Delsarte–Yudin and Cohn–Woo three-point bounds for 46 particles on the sphere S⁴ with the long-range repulsion −r

N = 46 classical particles lie on the unit sphere in ℝ⁵, and r is the chord between two. The energy E sums −r over all 1035 pairs, and E₀ is its minimum.

Bounds are rounded outwards (lower ones down, upper ones up). The percentages that pairs and triples leave or close come from the printed bounds.

With t = x·y = 1 − r²/2, a pair has f(t) = −(2 − 2t)^(1/2). The zonal polynomials of S⁴ are P₁ = t, P₂ = (5t² − 1)/4, P₃ = (7t³ − 3t)/4, P₄ = (21t⁴ − 14t² + 1)/8, P₅ = (33t⁵ − 30t³ + 5t)/8, P₆ = (429t⁶ − 495t⁴ + 135t² − 5)/64, … By the addition theorem, each structure factor S_k = 1 + (1/23) Σ_pairs P_k(t) is a sum of squares. For h = Σ c_k P_k,
E = 1058 c₀ − 23 h(1) + Σ_pairs (f − h) + 23 Σ_(k≥1) c_k S_k,
so E₀ ≥ 1058 c₀ − 23 h(1) if h ≤ f and c₁, c₂, … ≥ 0.

Where should h touch f? The uniform moments are ⟨t^j⟩ = 0, 1/5, 0, 3/35, 0, 1/21, … If S₁ to S_m vanished, a particle's 45 partners would have Σ t^j = 46⟨t^j⟩ − 1 = −1, 41/5, −1, 103/35, −1, 25/21, … up to j = m. Rule m, the Gauss or Radau quadrature for these sums, puts w partners at each root t of a polynomial. As f's derivatives are nonnegative, its Hermite interpolant there is an h ≤ f. Each has c_k ≥ 0, and proves E₀ ≥ 23 Σ w f. The last column is the rule's own 1 + Σ w P_(m+1)(t), which no real configuration can make negative. All entries are calculated from the unrounded t and w.
m | polynomial | t (w) | f(t) | lower bound | S_(m+1)
1 | 45t + 1 | −0.022 (45) | −1.430 | −1479.9 | −10
2 | (t + 1)(55t − 9) | −1 (7.19), 0.164 (37.81) | −2.000, −1.293 | −1455.5 | −11
3 | 50t² + 5t − 9 | −0.477 (21.04), 0.377 (23.96) | −1.719, −1.116 | −1446.78 | −3.6
4 | (t + 1)(63t² − 8t − 9) | −1 (1.93), −0.320 (23.89), 0.447 (19.18) | −2.000, −1.625, −1.052 | −1445.514 | −2.8
5 | 91t³ + 35t² − 29t − 5 | −0.721 (7.44), −0.155 (21.79), 0.491 (15.76) | −1.855, −1.520, −1.009 | −1445.1260 | 0.52
At m = 6 the rule needs w = −0.92 at t = −1. Rule 5 has S₇ = 4.0, S₈ = 1.4, S₉ = −1.3, S₁₀ = 0.98, S₁₁ = 1.4. Imposing S_k ≥ 0 up to k = 20 gives −1445.0994.

For an explicit h of degree 5, round the nodes to −0.7, −0.7, −0.2, −0.2, 0.5, 0.5 (doubled where h is tangent). Calculated unrounded and shown to 7 decimals, f's divided differences are
order 0: −1.8439089, −1.8439089, −1.5491933, −1.5491933, −1, −1
order 1: 0.5423261, 0.5894311, 0.6454972, 0.7845619, 1
order 2: 0.0942099, 0.1121322, 0.1986638, 0.3077687
order 3: 0.0358446, 0.0721097, 0.1558641
order 4: 0.0302209, 0.0697953
order 5: 0.0329787
h = −1.8439089 + 0.5423261(t + 0.7) + 0.0942099(t + 0.7)² + 0.0358446(t + 0.7)²(t + 0.2) + 0.0302209(t + 0.7)²(t + 0.2)² + 0.0329787(t + 0.7)²(t + 0.2)²(t − 0.5)
= −1.4143358 + 0.7059271t + 0.1748393t² + 0.0965081t³ + 0.0730932t⁴ + 0.0329787t⁵
= −1.3731028 + 0.7551398 P₁ + 0.1788545 P₂ + 0.0722793 P₃ + 0.027845 P₄ + 0.0079948 P₅.
Here f − h = (t + 0.7)²(t + 0.2)²(t − 0.5)² f⁽⁶⁾(ξ)/720 ≥ 0, h(1) = −0.330989 and E₀ ≥ −1445.131.

Could real particles follow rule 5? Call its shells A, B, C. The polynomials ℓ_a = Σ ℓ_ak P_k that are 1 on shell a and 0 on the others are 0.1804 − 0.4903 P₁ + 1.1662 P₂, 0.4217 − 0.6274 P₁ − 2.1869 P₂, 0.3978 + 1.1177 P₁ + 1.0207 P₂. Sums of their products would be uniform averages, so a pair in shell c, at t, would carry 46 Σ ℓ_ak ℓ_bk P_k(t)/n_k − ℓ_a(1)δ_bc − ℓ_b(1)δ_ac triangles with the other sides a and b, where n_k = 1, 5, 14 counts harmonics. The table uses the unrounded t and ℓ, and takes each triangle on one of its sides.
ab on c | Gram determinant | count
AA on A | −1.309 | −0.023
AB on A | −0.225 | 0.504
AC on A | 0.23 | 5.964
BB on A | 0.397 | 11.851
BC on A | 0.325 | 9.438
CC on A | −0.351 | 0.363
BB on B | 0.92 | 8.949
BC on B | 0.734 | 7.795
CC on B | 0.418 | 4.745
CC on C | 0.513 | 8.033
The count is negative for AA on A. The count is positive, although a negative determinant forbids the triangle, for AB on A and CC on A.

For three distinct particles x, y, z let u = x·y, v = x·z, p = y·z − uv and q = (1 − u²)(1 − v²). The zonal polynomials of the azimuths about x become Q₀ = 1, Q₁ = p, Q₂ = (4p² − q)/3, Q₃ = 2p³ − pq, Q₄ = (16p⁴ − 12p²q + q²)/5, Q₅ = (16p⁵ − 16p³q + 3pq²)/3, … Averaged over triples, M_k[i, j] = 44⟨u^i v^j Q_k⟩ + ⟨u^(i+j) (1 − u²)^k⟩ is positive semidefinite, by the same addition theorem, and the Gram determinant requires q ≥ p². A semidefinite program adds this up to total degree D, and interval arithmetic verifies its bound.
D | moments | nearest shells t (w) with w > 0.06, uncertified | lower bound | seconds
10 | 66 | −0.77 (5), −0.42 (7.5), −0.09 (17.4), 0.5 (15.1) | no gain | 0.8
12 | 101 | −0.77 (5.2), −0.4 (7.8), −0.08 (16.7), 0.06 (0.2), 0.5 (15.1) | −1445.0990 | 1.4
14 | 146 | …, −0.41 (5.2), −0.29 (4.6), −0.07 (14.7), 0.36 (0.6), 0.5 (14.6) | −1445.0953 | 12
16 | 203 | …, −0.39 (7.4), −0.15 (10.4), 0.003 (6.9), 0.31 (0.7), 0.5 (14.4) | −1445.0878 | 12
At D = 16 the partners aren't all resolved into sharp shells. Each t is a group's mean, and the rms spread about the means is 0.02.

The best of 1000 numerical descents has, numerically, 23 kinds of site, with t from −0.854 to 0.622. Its verified energy gives −1445.0878 ≤ E₀ ≤ −1445.0326. Random positions average −1419.43, so the correlation energy (the amount that the upper bound saves) is 25.60. Pairs alone leave 0.26% of the correlation energy. Triples close 0% of that at D = 10, 0.6% at D = 12, 6.1% at D = 14 and 17.4% at D = 16, leaving 0.22%.

At D = 16 the gain over pairs (uncertified) falls to 93% without q ≥ p², 94% without M₀, 19% without M₁, 23% without M₂, 18% without M₃, 64% without M₄ and 42% without M₅. These tests don't cover the other constraints. S₁ to S₉ are 0, 0, 0, 0.0019, 0, 0.99, 3.2, 1.1, 0.13 in the relaxed optimum (where 0 means under 10⁻⁴) and 1.0×10⁻¹⁰, 1.3×10⁻⁵, 0.00026, 0.0061, 0.028, 1.3, 2.8, 0.77, 0.42 in the trial. On the trial, the certificate's slack comes from M₅ (26%), penalized triangles (24%), M₄ (14%), M₂ (13%), M₃ (13%) and smaller terms (10%). No pair's slack can exceed the gap, so interval bounds on it show that a ground state has every r ≥ 0.17.